Raising a lower bound a few operators at a time: 5 electrons in 5 orbitals of Cr(SH)₂⁺ with its Cr–S2 and Cr–S4 bonds stretched to 3.40 Å, with one electron added

Cr(SH)₂⁺, linear at the metal, with its Cr–S2 and Cr–S4 bonds stretched from 2.22 to 3.40 Å. Bond lengths in Å: S4–H5 1.34. We keep 5 electrons in 5 delocalized ROHF/def2-SVP orbitals of the quartet, named by their main parts, and freeze the other 52. Filled in the mean field: 1 = σ(S4–H5). Half filled: 2 = p(S2) + p(S4), 3 = p(S2) − p(S4), 4 = sd(Cr). Empty: 5 = σ*(S4–H5).

Let a_p and b_p remove an up and a down electron from orbital p, and E_pq = a_p†a_q + b_p†b_q. Then H = Σ h_pq E_pq + ½ Σ (pq|rs) (E_pq E_rs − δ_qr E_ps) is defined by these rounded integrals, with h_pq = h_qp and (pq|rs) = (qp|rs) = (rs|pq). Any others are set to zero. That can drop small repulsion integrals, apart from their mean field, which we add to h. With that and the rounding, this H is only a model of the active space. Energies are in millihartree.
h11 = −2127, h22 = −1311, h33 = −1311, h44 = −1034, h55 = −1352, h14 = 1, h15 = −29, h23 = 316, h45 = 9
(11|11) = 639, (11|22) = 240, (11|33) = 240, (11|44) = 142, (11|55) = 550, (22|22) = 280, (22|33) = 280, (22|44) = 149, (22|55) = 230, (33|33) = 280, (33|44) = 149, (33|55) = 230, (44|44) = 345, (44|55) = 141, (55|55) = 534
(12|12) = 14, (13|13) = 14, (15|15) = 131, (23|23) = 202, (25|25) = 10, (35|35) = 10
(11|15) = −41, (11|23) = −165, (11|45) = −6, (22|15) = 36, (33|15) = 36, (44|15) = 8, (44|45) = 3, (55|15) = −61, (55|23) = −155, (55|45) = −5
(12|13) = −14, (12|25) = 10, (12|35) = −10, (13|25) = −10, (13|35) = 10, (14|15) = −2, (15|23) = −35, (23|45) = 2, (25|35) = −10

Here we add one electron, and keep the same orbitals and geometry.

E₀ is the lowest energy of this finite-basis H for N↑ = 4 up and N↓ = 2 down electrons. Write u_p = a_p†a_p and d_p = b_p†b_p for the occupations. ⟨H⟩ is linear in the moments, the expectation values of normal-ordered products, which make up the reduced density matrices (RDMs). As H is real, we can take the state to be real, so that a product and its adjoint have the same moment. Minimizing ⟨H⟩ over all values of the moments that meet a chosen set of necessary conditions is a semidefinite program, and gives a lower bound (the variational 2-RDM method, or bootstrap).

The N-representability conditions that we impose are:
- Sum rules: ⟨(N↑ − 4)X⟩ = ⟨(N↓ − 2)X⟩ = 0, where X is 1, a_p†a_q or b_p†b_q.
- Box bounds: a product of occupations has a moment between 0 and 1, and any other moment is within ±0.5.
- ⟨A†A⟩ ≥ 0 for each single operator A that is a product of one or two creators or annihilators.
- The square O†O has ⟨O†O⟩ ≥ 0 for every real combination O of the operators in a chosen basis, so that their moment matrix ⟨A†B⟩ is positive semidefinite. It has a block for each way of changing N↑ and N↓: a†a (with b†b and 1), a†b, b†a, aa, ba, bb, a†a†, a†b†, b†b†, a, b, a† and b†. Complete blocks give the P (pair), Q (hole pair) and G (particle–hole) conditions.

This H is small enough to diagonalize, so we do that first. To make a trial state, we take the main kets of the exact lowest state, and optimize and round their amplitudes. This trial state, which we don't normalize, gives an upper bound. In its kets, pq creates the singlet pair a_p†b_q† + a_q†b_p†, pp creates a_p†b_p†, and a lone p creates a_p†.
ψ = 100|11 22 3 4⟩ + 100|11 33 2 4⟩ − 9|22 55 3 4⟩ − 9|33 55 2 4⟩ − 7|15 22 3 4⟩ − 7|15 33 2 4⟩ − 2|11 55 2 4⟩ − 2|11 55 3 4⟩
Its energy is U ≈ −5835.822, and its correlation energy, counted from the determinant of its most occupied natural orbitals, is 12.7. The orbitals hold 1.97, 1.50, 1.50, 1.00 and 0.03 electrons. By the gap we mean U minus the lower bound, and by a gain or loss a rise or fall of the lower bound. We also solve with complete blocks beforehand, and use that bound and E₀ to judge our progress and decide when to stop.

We start with the operators that come nearest to annihilating ψ, those whose ⟨A†A⟩ in ψ is under 0.5 times its average over all states with this number and spin:
Block a†a: all but the constant, u1, u2, u3, u4, a5†a1, a5†a2, a5†a3, a5†a4, d1, b2†b1, d2, b2†b3, b3†b1, b3†b2, d3, b4†b1, b4†b2, b4†b3, b5†b1, b5†b2 and b5†b3
Block a†b: all but a5†b1, a5†b2 and a5†b3
Block b†a: b1†a1, b1†a2, b1†a3, b1†a4, b1†a5, b2†a5, b3†a5, b4†a5, b5†a5
Block aa: a5a1, a5a2, a5a3, a5a4
Block ba: b4a1, b5a1, b4a2, b5a2, b4a3, b5a3, b4a4, b5a4, b1a5, b2a5, b3a5, b4a5, b5a5
Block bb: all but b2b1 and b3b1
Block a†b†: all but a5†b2†, a5†b3†, a5†b4† and a5†b5†
Block b†b†: b1†b2†, b1†b3†, b1†b4†, b1†b5†, b2†b3†
Block a: a5
Block b: b4, b5
Block a†: all but a5†
Block b†: b1†
The bound is then −6216.

At each step we look for single operators or small groups that would rule out the current minimizer, and shortlist them, mainly by cheap estimates that use ψ. We try each candidate by solving again, and keep the one that raises the bound most per operator. Those that we show or work through are picked afterwards: the winner, and a sample that favours large gains and violations. Choices are made before rounding, and ties or very near ties are broken arbitrarily. Gains, losses and computed bounds follow from the rounded gaps, so a very small gain or loss shows as zero. Moments, matrix entries, weights and other diagnostics are each rounded from unrounded values, so they can disagree in the last digits, or show as zero when small. Numbers are computed in floating point unless they are called proved. Proved bounds are rounded outwards, and the windows between them come from the printed numbers, as do percentages. By the minimizer we mean the optimal moments, taken near their analytic centre if they aren't unique.

The dual solution is a certificate: it writes ⟨H⟩ as the bound plus nonnegative terms, such as weighted squares. A term's slack is its value in ψ, so the slacks add up to the gap and show where the bound, or ψ, falls short. In a tight certificate, an operator's square can therefore have a large weight only if the operator nearly annihilates ψ. A certificate's split into squares isn't unique, so squares that we quote in different places can come from different splits. In tables, O combines the new operators, and perhaps some already in the basis, so that its square has a negative average at the minimizer.

Step 1. The gap is 380. We try 30 candidates, and show 8.
The off-diagonal moments that lower the minimizer's energy most, relative to ψ, are ⟨u1b2†b3⟩ = 0 (−0.49 in ψ; coefficient −330 in ⟨H⟩, counting every term with this moment), ⟨d1b2†b3⟩ = 0 (−0.49 in ψ; coefficient −302 in ⟨H⟩) and ⟨a1†b1†b5a5⟩ = −0.5 (−0.09 in ψ; coefficient 262 in ⟨H⟩).
add | O | ⟨O†O⟩ | in ψ | gain
u1 | a1†a5 − a4†a5 + 0.7 u1 | −0.91 | 0.41 | 61
b2†b1 | a2†a5 − a3†a5 + b2†b1 | −1.5 | 0.49 | 42
b2†b3, b3†b2 | a1†a5 − a4†a5 − 0.8 b2†b3 − 0.8 b3†b2 | −2.6 | 0.55 | 121
b5†b3 | a2†a5 − a3†a5 − b5†b3 | −1.5 | 0.45 | 42
a5†b1 | a5†b1 + 0.8 a1†b4 − 0.8 a1†b5 − 0.8 a3†b3 + 0.8 a5†b5 | −2.2 | 0.75 | 212
b5†a1 | b1†a1 + b1†a5 − 0.7 b5†a1 | −0.91 | 0.29 | 104
b5†a2 | b1†a2 + b2†a5 − 0.7 b5†a2 | −0.91 | 0.40 | 49
a5†b5† | a2†b2† − a3†b2† + a3†b3† + a5†b5† | −2.0 | 0.92 | 215
We keep a5†b5†, which puts a pair into σ*(S4–H5). To see why a1†b1† and a5†b5† go together, note that a1†b1†|22 55 3 4⟩ = a5†b5†|11 22 3 4⟩. These kets have amplitudes −9 and 100 in ψ, so they cancel in a1†b1† + 0.09 a5†b5†. Its square averages to 0 in ψ, against 0.0080 for a1†b1† alone. The new certificate has a5†b5† in the square of a1†b1† − 0.27 a5†b1† − 0.2 a1†b5† + 0.14 a5†b5† + …, with weight 921, and its cross terms with a5†b5† supply all of the coefficient 262 of ⟨a1†b1†b5a5⟩ in ⟨H⟩.

Step 2. The gap is 164.8. We try 30 candidates, and show 9.
(a) The minimizer has ⟨a4†b3†b2a5⟩ = −0.5 (0.00 in ψ; coefficient 4 in ⟨H⟩) and ⟨a4†b2†b3a5⟩ = −0.5 (0.00 in ψ; coefficient 4 in ⟨H⟩). For A = a4†a5, B = b1†b5, C = b2†b3 and D = b3†b2,
⟨A†A⟩ = ⟨u5⟩ − ⟨u4u5⟩ = 0.00
⟨A†B⟩ = ⟨a4†b5†b1a5⟩ = 0, ⟨B†B⟩ = ⟨d5⟩ − ⟨d1d5⟩ = 0.00
⟨A†C⟩ = ⟨a4†b3†b2a5⟩ = −0.5, ⟨B†C⟩ = −⟨b1†b3†b5b2⟩ = 0.5, ⟨C†C⟩ = ⟨d3⟩ − ⟨d2d3⟩ = 0.49
⟨A†D⟩ = ⟨a4†b2†b3a5⟩ = −0.5, ⟨B†D⟩ = −⟨b1†b2†b5b3⟩ = 0.5, ⟨C†D⟩ = 0, ⟨D†D⟩ = ⟨d2⟩ − ⟨d2d3⟩ = 0.49
So O = A − B + 0.8C + 0.8D has ⟨O†O⟩ = −2.6, against 0.55 in ψ.
Adding b2†b3 and b3†b2 would constrain ⟨a1†b3†b2a5⟩, ⟨a1†b2†b3a5⟩, ⟨b1†b3†b5b2⟩, ⟨b1†b2†b5b3⟩ and 2 more, whose box-bound terms have slack 33 + 33 + 23 + 23 + 4 = 116. They gain 115.1, and separately they gain 53.1 and 53.1.
(b) The minimizer has ⟨b2†b3⟩ = 0.00 (−0.50 in ψ; coefficient 632 in ⟨H⟩) and ⟨a2†b1†b2a5⟩ = −0.5 (0.00 in ψ; coefficient 20 in ⟨H⟩). For A = a2†b2, B = a2†b3 and C = a5†b1,
⟨A†A⟩ = ⟨d2⟩ − ⟨u2d2⟩ = 0.00
⟨A†B⟩ = ⟨b2†b3⟩ − ⟨u2b2†b3⟩ = 0.00, ⟨B†B⟩ = ⟨d3⟩ − ⟨u2d3⟩ = 0.00
⟨A†C⟩ = −⟨a2†b1†b2a5⟩ = 0.5, ⟨B†C⟩ = −⟨a2†b1†b3a5⟩ = −0.5, ⟨C†C⟩ = ⟨d1⟩ − ⟨u5d1⟩ = 0.98
So O = A − B − 0.7C has ⟨O†O⟩ = −0.92, against 0.48 in ψ.
Adding a5†b1 would constrain ⟨a2†b1†b2a5⟩, ⟨a2†b1†b3a5⟩, ⟨a3†b1†b2a5⟩, ⟨a3†b1†b3a5⟩ and ⟨a1†b1†b4a5⟩, whose box-bound terms have slack 10 + 10 + 10 + 10 + 2 = 42. It gains 45.3.
Gains from other candidates: a5†a1, b2†b3 and b3†b2 → 121.5; b2†b1 → 41.6; b2†b3 → 53.1; b3†a1 → 25.6; b3a1 → 24.5; a5†b2† → 48.6; a5†b3† → 48.6.
We keep b2†b3 and b3†b2.

Step 3. The gap is 49.7. We try 29 candidates, and show 6.
Terms with most slack, taking at most one from each block: 20(0.5 + ⟨a2†b1†b2a5⟩) has 10; 20(0.5 − ⟨a2†b1†b3a5⟩) has 10; 20(0.5 − ⟨a3†b1†b2a5⟩) has 10.
The minimizer has ⟨b2†b3⟩ = 0.00 (−0.50 in ψ; coefficient 632 in ⟨H⟩) and ⟨a3†b1†b2a5⟩ = 0.5 (0.00 in ψ; coefficient −20 in ⟨H⟩). For A = b1†b2, B = b1†b3 and C = a5†a3,
⟨A†A⟩ = ⟨d2⟩ − ⟨d1d2⟩ = 0.03
⟨A†B⟩ = ⟨b2†b3⟩ − ⟨d1b2†b3⟩ = 0, ⟨B†B⟩ = ⟨d3⟩ − ⟨d1d3⟩ = 0.03
⟨A†C⟩ = ⟨a3†b1†b2a5⟩ = 0.5, ⟨B†C⟩ = ⟨a3†b1†b3a5⟩ = −0.5, ⟨C†C⟩ = ⟨u3⟩ − ⟨u3u5⟩ = 0.98
So O = A − B − 0.8C has ⟨O†O⟩ = −0.91, against 0.66 in ψ.
Adding a5†a3 would constrain ⟨a3†b1†b2a5⟩ and ⟨a3†b1†b3a5⟩, whose box-bound terms have slack 10 + 10 = 20. It gains 16.0.
Other candidates:
add | O | ⟨O†O⟩ | in ψ | gain
u1 | b1†b4 + 0.4 u1 | −0.24 | 0.16 | 1.4
a5†a1 | b1†b4 − 0.4 a5†a1 | −0.24 | 0.16 | 6.4
b3†b1 | a2†a5 − 0.6 b3†b1 | −0.42 | 0.18 | 18.7
a5†b1 | a2†b2 − a2†b3 − 0.7 a5†b1 | −0.92 | 0.48 | 44.7
a5†b2† | a2†b1† + 0.6 a5†b2† | −0.42 | 0.18 | 20.0
We keep a5†b1, which moves an electron from σ(S4–H5) to σ*(S4–H5) and flips its spin. Note that a1†b5|22 55 3 4⟩ = −a5†b1|11 22 3 4⟩. These kets have amplitudes −9 and 100 in ψ, so they cancel in a1†b5 − 0.09 a5†b1. Its square averages to 0 in ψ, against 0.0080 for a1†b5 alone. The new certificate has a5†b1 in the square of a1†b5 + 0.62 a1†b1 − 0.17 a5†b1 − 0.15 a2†b3 + …, with weight 396, and its cross terms with a5†b1 supply all of the coefficient −20 of ⟨a2†b1†b3a5⟩ in ⟨H⟩.

If a square averages to −v at the minimizer, forcing it up to zero should raise the bound by about kv²/2, where k is its stiffness. A new operator often gains more than that, since it allows other squares too. One extra solve gives the stiffness of every square: 1/k = gᵀ(∇²Φ)⁻¹g, where g is the gradient of that average with respect to the independent moments, and Φ = −μ Σ log det is the interior-point solver's barrier, summed over the blocks and scalar inequalities, at the central path's point with μ = gap/200. These estimates can be a poor guide, so we leave them out at steps where box bounds account for much of the gap.

Step 4. The gap is 5.02. We try 29 candidates, and show 8.
(a) The minimizer has ⟨u1u5⟩ = 0.006 (0.000 in ψ) and ⟨a1†b1†b5a5⟩ = −0.116 (−0.088 in ψ; coefficient 262 in ⟨H⟩). For A = a1†a5, B = b2†b3, C = b3†b2 and D = b5†b1,
⟨A†A⟩ = ⟨u5⟩ − ⟨u1u5⟩ = 0.0164
⟨A†B⟩ = ⟨a1†b3†b2a5⟩ = 0.050, ⟨B†B⟩ = ⟨d3⟩ − ⟨d2d3⟩ = 0.50
⟨A†C⟩ = ⟨a1†b2†b3a5⟩ = 0.050, ⟨B†C⟩ = 0, ⟨C†C⟩ = ⟨d2⟩ − ⟨d2d3⟩ = 0.50
⟨A†D⟩ = ⟨a1†b1†b5a5⟩ = −0.116, ⟨B†D⟩ = −⟨b1†b2†b5b3⟩ = 0.05, ⟨C†D⟩ = −⟨b1†b3†b5b2⟩ = 0.05, ⟨D†D⟩ = ⟨d1⟩ − ⟨d1d5⟩ = 0.98
So O = A − 0.1B − 0.1C + 0.1D has ⟨O†O⟩ = −0.0090, against 0.0012 in ψ.
Adding b5†b1 would give the enlarged matrix the lowest eigenvalue −0.012, whose eigenvector's square has stiffness 38000, which suggests a gain of 2.7. It gains 3.46.
(b) The minimizer has ⟨a1†b1†b5a5⟩ = −0.116 (−0.088 in ψ; coefficient 262 in ⟨H⟩) and ⟨b1†b3†b5b2⟩ = −0.046 (−0.031 in ψ; coefficient 50 in ⟨H⟩). For A = b1†b5, B = a5†a1 and C = b2†b3,
⟨A†A⟩ = ⟨d5⟩ − ⟨d1d5⟩ = 0.0167
⟨A†B⟩ = ⟨a1†b1†b5a5⟩ = −0.116, ⟨B†B⟩ = ⟨u1⟩ − ⟨u1u5⟩ = 0.98
⟨A†C⟩ = −⟨b1†b3†b5b2⟩ = 0.046, ⟨B†C⟩ = ⟨a1†b2†b3a5⟩ = 0.05, ⟨C†C⟩ = ⟨d3⟩ − ⟨d2d3⟩ = 0.50
So O = A + 0.12B − 0.1C has ⟨O†O⟩ = −0.0024, against 0.0038 in ψ.
Adding a5†a1 would give eigenvalue −0.011 and stiffness 43000, so we expect 2.6. It gains 3.04.
Gains from other candidates: u4 → 0.00; a5†a1, d2 and b5†b1 → 4.39; a5†b2 and a5†b3 → 0.46; b2b1 and b3b1 → 0.04; a2†a4† and a3†a4† → 0.22; a5†b3† → 0.08.
We keep b5†b1, which moves an electron from σ(S4–H5) to σ*(S4–H5). Note that a1†a5|22 55 3 4⟩ = b5†b1|11 22 3 4⟩. These kets have amplitudes −9 and 100 in ψ, so they cancel in a1†a5 + 0.09 b5†b1. Its square averages to 0.0049 in ψ, against 0.013 for a1†a5 alone. The new certificate has b5†b1 in the square of a1†a5 + 0.59 b1†b5 − 0.22 u5 + 0.12 b5†b1 + …, with weight 312, and its cross terms with b5†b1 supply 76 of the coefficient 262 of ⟨a1†b1†b5a5⟩ in ⟨H⟩.

Step 5. The gap is 1.558. We try 31 candidates, and show 8.
The minimizer has ⟨u2d1⟩ = 0.980 (0.987 in ψ) and ⟨u3d1⟩ = 0.980 (0.987 in ψ). For A = a2†b1†, B = a3†b1†, C = a1†b2† and D = a5†b3†,
⟨A†A⟩ = 1 − ⟨u2⟩ − ⟨d1⟩ + ⟨u2d1⟩ = 0.0012
⟨A†B⟩ = −⟨a2†a3⟩ + ⟨d1a2†a3⟩ = 0.0004, ⟨B†B⟩ = 1 − ⟨u3⟩ − ⟨d1⟩ + ⟨u3d1⟩ = 0.0012
⟨A†C⟩ = ⟨a1†b2†b1a2⟩ = −0.0011, ⟨B†C⟩ = ⟨a1†b2†b1a3⟩ = 0.0011, ⟨C†C⟩ = 1 − ⟨u1⟩ − ⟨d2⟩ + ⟨u1d2⟩ = 0.006
⟨A†D⟩ = ⟨a2†b1†b3a5⟩ = 0.020, ⟨B†D⟩ = ⟨a3†b1†b3a5⟩ = −0.020, ⟨C†D⟩ = ⟨a1†b2†b3a5⟩ = 0.021, ⟨D†D⟩ = 1 − ⟨u5⟩ − ⟨d3⟩ + ⟨u5d3⟩ = 0.49
So O = A − B + 0.5C − 0.1D has ⟨O†O⟩ = −0.0043, against 0.0034 in ψ.
Adding a5†b3† would give eigenvalue −0.0022 and stiffness 270, so we expect 0.001. It gains 0.035.
Other candidates:
add | lowest eigenvector of the enlarged matrix | eigenvalue −v | eigenvector's square in ψ | k | kv²/2 | gain
1 | 0.7 a1†a5 + 0.6 b1†b5 − 0.2 u5 + 0.08 + … | −0.0066 | 0.011 | 340 | 0.007 | 0.014
u1 | 0.7 a1†a5 + 0.6 b1†b5 − 0.1 u5 + 0.09 u1 + … | −0.0070 | 0.011 | 310 | 0.008 | 0.028
a5†a1 | 0.9 b1†b5 + 0.2 a1†a5 − 0.1 b2†b3 + 0.1 a5†a1 + … | −0.0061 | 0.0013 | 64000 | 1.2 | 0.925
d2 | 0.8 a1†a5 + 0.6 b1†b5 − 0.2 u5 + 0.08 d2 + … | −0.0033 | 0.0062 | 4.5 | <0.001 | 0.000
a5†b2 | 0.5 a2†b5 − 0.5 a3†b5 + 0.4 a2†b1 − 0.06 a5†b2 + … | −0.0012 | 0.00073 | 69 | <0.001 | 0.003
a5†b2, a5†b3 | 0.4 a2†b5 − 0.4 a3†b5 + 0.4 a1†b2 − 0.4 a1†b3 + … | −0.0034 | 0.0046 | 2300 | 0.013 | 0.222
b2b1, b3b1 | 0.7 b5b2 − 0.7 b5b3 + 0.1 b4b2 − 0.1 b4b3 + … | −0.0058 | 0.017 | 570 | 0.010 | 0.009
We keep a5†a1, which moves an electron from σ(S4–H5) to σ*(S4–H5). Note that b1†b5|22 55 3 4⟩ = a5†a1|11 22 3 4⟩. These kets have amplitudes −9 and 100 in ψ, so they cancel in b1†b5 + 0.09 a5†a1. Its square averages to 0.0049 in ψ, against 0.013 for b1†b5 alone.

Step 6. The gap is 0.633. We try 31 candidates, and show 10.
(a) The minimizer has ⟨u1a2†a3⟩ = 0.0012 (0.0002 in ψ; coefficient −302 in ⟨H⟩). For A = a1†a2† and B = a1†a3†,
⟨A†A⟩ = 1 − ⟨u1⟩ − ⟨u2⟩ + ⟨u1u2⟩ = 0
⟨A†B⟩ = −⟨a2†a3⟩ + ⟨u1a2†a3⟩ = 0.0008, ⟨B†B⟩ = 1 − ⟨u1⟩ − ⟨u3⟩ + ⟨u1u3⟩ = 0
So O = A − B has ⟨O†O⟩ = −0.0016, against 0 in ψ.
Adding a1†a2† and a1†a3† would give eigenvalue −0.00076 and stiffness 510000, so we expect 0.15. They gain 0.148.
(b) The minimizer has ⟨b2†b3⟩ = 0.00 (−0.50 in ψ; coefficient 632 in ⟨H⟩). For A = a2†b5, B = a3†b5, C = a5†b2 and D = a5†b3,
⟨A†A⟩ = ⟨d5⟩ − ⟨u2d5⟩ = 0.0002
⟨A†B⟩ = −⟨d5a2†a3⟩ = −0.00025, ⟨B†B⟩ = ⟨d5⟩ − ⟨u3d5⟩ = 0.0002
⟨A†C⟩ = −⟨a2†b2†b5a5⟩ = 0.014, ⟨B†C⟩ = −⟨a3†b2†b5a5⟩ = −0.014, ⟨C†C⟩ = ⟨d2⟩ − ⟨u5d2⟩ = 0.49
⟨A†D⟩ = −⟨a2†b3†b5a5⟩ = −0.014, ⟨B†D⟩ = −⟨a3†b3†b5a5⟩ = 0.014, ⟨C†D⟩ = ⟨b2†b3⟩ − ⟨u5b2†b3⟩ = 0.00, ⟨D†D⟩ = ⟨d3⟩ − ⟨u5d3⟩ = 0.49
So O = A − B − 0.06C + 0.06D has ⟨O†O⟩ = −0.0023, against 0.0032 in ψ.
Adding a5†b2 and a5†b3 would give eigenvalue −0.0037 and stiffness 830, so we expect 0.006. They gain 0.243, and separately they gain 0.001 and 0.001.
(c) The minimizer has ⟨u2d5⟩ = 0.0133 (0.0130 in ψ) and ⟨a2†b2†b5a5⟩ = −0.014 (−0.010 in ψ; coefficient 20 in ⟨H⟩). For A = a2†b5 and B = a5†b2,
⟨A†A⟩ = ⟨d5⟩ − ⟨u2d5⟩ = 0.00025
⟨A†B⟩ = −⟨a2†b2†b5a5⟩ = 0.0137, ⟨B†B⟩ = ⟨d2⟩ − ⟨u5d2⟩ = 0.49
So O = A − 0.03B has ⟨O†O⟩ = −0.00013, against 0.000051 in ψ.
Adding a5†b2 would give eigenvalue −0.0011 and stiffness 33, so we expect less than 0.001. It gains 0.001.
Gains from other candidates: u1 → 0.004; u2 → 0.009; u4 → 0.026; d1 → 0.003; d2 → 0.000; b5†b3 → 0.000; a2†a4† and a3†a4† → 0.163.
We keep a5†b2 and a5†b3. The new certificate has a5†b2 in the square of a2†b5 − a3†b5 + 0.6 a2†b1 − 0.08 a5†b2 + …, with weight 79, and its cross terms with a5†b2 supply 13 of the coefficient 20 of ⟨a2†b2†b5a5⟩ in ⟨H⟩.

Step 7. The gap is 0.390. We try 22 candidates, and show 8.
Slack in each block or other part of the certificate, leaving out any that rounds to zero: a†a 0.081, a†b 0.222, bb 0.074, a†b† 0.013.
Terms with most slack: the square of a2†b1 − a3†b1 + 0.79 a2†b5 − 0.79 a3†b5 + … with weight 68 has 0.18; the square of b5b1 + … with weight 189 has 0.07; the square of a1†a5 + 0.72 b1†b5 − 0.12 b2†b3 − 0.12 b3†b2 + … with weight 254 has 0.07.
(a) The minimizer has ⟨a2†b1†b2a5⟩ = −0.012 (0.000 in ψ; coefficient 20 in ⟨H⟩) and ⟨a2†b1†b3a5⟩ = 0.012 (0.000 in ψ; coefficient −20 in ⟨H⟩). For A = a2†b1†, B = a5†b2† and C = a5†b3†,
⟨A†A⟩ = 1 − ⟨u2⟩ − ⟨d1⟩ + ⟨u2d1⟩ = 0.000
⟨A†B⟩ = ⟨a2†b1†b2a5⟩ = −0.012, ⟨B†B⟩ = 1 − ⟨u5⟩ − ⟨d2⟩ + ⟨u5d2⟩ = 0.493
⟨A†C⟩ = ⟨a2†b1†b3a5⟩ = 0.012, ⟨B†C⟩ = −⟨b2†b3⟩ + ⟨u5b2†b3⟩ = 0.492, ⟨C†C⟩ = 1 − ⟨u5⟩ − ⟨d3⟩ + ⟨u5d3⟩ = 0.493
So O = A + 0.7B − 0.7C has ⟨O†O⟩ = −0.033, against 0 in ψ.
Adding a5†b2† and a5†b3† would give eigenvalue −0.024 and stiffness 110, so we expect 0.032. They gain 0.248, and separately they gain 0.103 and 0.103.
(b) The minimizer has ⟨a2†b1†b2a5⟩ = −0.012 (0.000 in ψ; coefficient 20 in ⟨H⟩) and ⟨a3†b1†b2a5⟩ = 0.012 (0.000 in ψ; coefficient −20 in ⟨H⟩). For A = a2†b1†, B = a3†b1†, C = a1†b3† and D = a5†b2†,
⟨A†A⟩ = 1 − ⟨u2⟩ − ⟨d1⟩ + ⟨u2d1⟩ = 0.0003
⟨A†B⟩ = −⟨a2†a3⟩ + ⟨d1a2†a3⟩ = −0.00028, ⟨B†B⟩ = 1 − ⟨u3⟩ − ⟨d1⟩ + ⟨u3d1⟩ = 0.0003
⟨A†C⟩ = ⟨a1†b3†b1a2⟩ = 0.0007, ⟨B†C⟩ = ⟨a1†b3†b1a3⟩ = −0.0007, ⟨C†C⟩ = 1 − ⟨u1⟩ − ⟨d3⟩ + ⟨u1d3⟩ = 0.0063
⟨A†D⟩ = ⟨a2†b1†b2a5⟩ = −0.0120, ⟨B†D⟩ = ⟨a3†b1†b2a5⟩ = 0.0120, ⟨C†D⟩ = ⟨a1†b3†b2a5⟩ = 0.030, ⟨D†D⟩ = 1 − ⟨u5⟩ − ⟨d2⟩ + ⟨u5d2⟩ = 0.49
So O = A − B − 0.5C + 0.1D has ⟨O†O⟩ = −0.0016, against 0.0034 in ψ.
Adding a5†b2† would give eigenvalue −0.00090 and stiffness 71000, so we expect 0.029. It gains 0.103.
Gains from other candidates: b2†b1 → 0.005; b2†b1 and b3†b1 → 0.185; b3†b1 → 0.005; b2†a3 and b3†a3 → 0.058; b2†a3, b3†a3 and b5†a1 → 0.090; a5†b3† → 0.103.
We keep a5†b2† and a5†b3†. The operator a5†b2† − a5†b3† puts an electron into the combination of orbitals φ2 − φ3 (where φ_p is orbital p), which already holds 1.00 down electrons. So its square averages to 0 in ψ, against 0.49 for a5†b2† alone. The new certificate has a5†b2† in the square of a2†b1† − a3†b1† + 0.3 a2†b5† + 0.04 a5†b2† + …, with weight 175, and its cross terms with a5†b2† supply −13 of the coefficient −20 of ⟨a3†b1†b2a5⟩ in ⟨H⟩.

With 10 operators added, the bound is −5835.964 and the gap is 0.142. We stop here, because little is left to gain in this way.

To judge what completing one block would gain, we can add up kv²/2 over the negative eigenvectors that it would have at the last minimizer:
block | lowest eigenvalue | Σ kv²/2 | gain
a†a | −0.00089 | 0.061 | 0.114
b†a | 0.0006 | 0 | 0.000
aa | 0.0013 | 0 | 0.000
ba | 0 | 0 | 0.000
bb | −0.000037 | <0.001 | 0.001
a†a† | −0.00044 | 0.065 | 0.078
a†b† | −0.000027 | 0.002 | 0.003
b†b† | −0.000036 | <0.001 | 0.001
Completing every block, which gives all of P, Q and G, would leave a gap of 0.028. Adding the T1 and T2 conditions as well, ⟨O†O + OO†⟩ ≥ 0 for every cubic O, would leave 0.028.

The sum-of-squares certificate for the conditions that we chose, rounded to rational numbers and verified in exact arithmetic, proves E₀ ≥ −5835.964. These are some of its main squares:
weight | operator | slack
672 | a1†b1† + 0.32 a1†b5† − 0.16 a5†b1† + 0.08 a5†b5† + … | 0.005
333 | a5†b1† + 0.3 a1†b5† + 0.19 a4†b4† − 0.09 a5†b5† + … | 0.004
329 | a1†b5 + 0.77 a1†b1 + 0.23 a5†b5 − 0.13 a5†b1 + … | 0.0001
256 | a1†a5 + 0.7 b1†b5 − 0.12 b2†b3 − 0.12 b3†b2 + … | 0.020
177 | a5†b5 + 0.33 a1†b1 − 0.09 a2†b2 + 0.09 a2†b3 + … | 0.0004
83 | a4†b4† − 0.8 a1†b5† + 0.25 a2†b3† + 0.25 a3†b2† + … | 0.002
Since a1†b1† puts an electron into the nearly full σ(S4–H5), it nearly annihilates ψ, and its square averages to only 0.0080 there.

With the trial state, we have proved −5835.964 ≤ E₀ ≤ −5835.822, a window of 0.142, or 1.1% of ψ's correlation energy. Our earlier diagonalization gave E₀ ≈ −5835.850, so the lower bound is off by 0.114 and the upper by 0.028.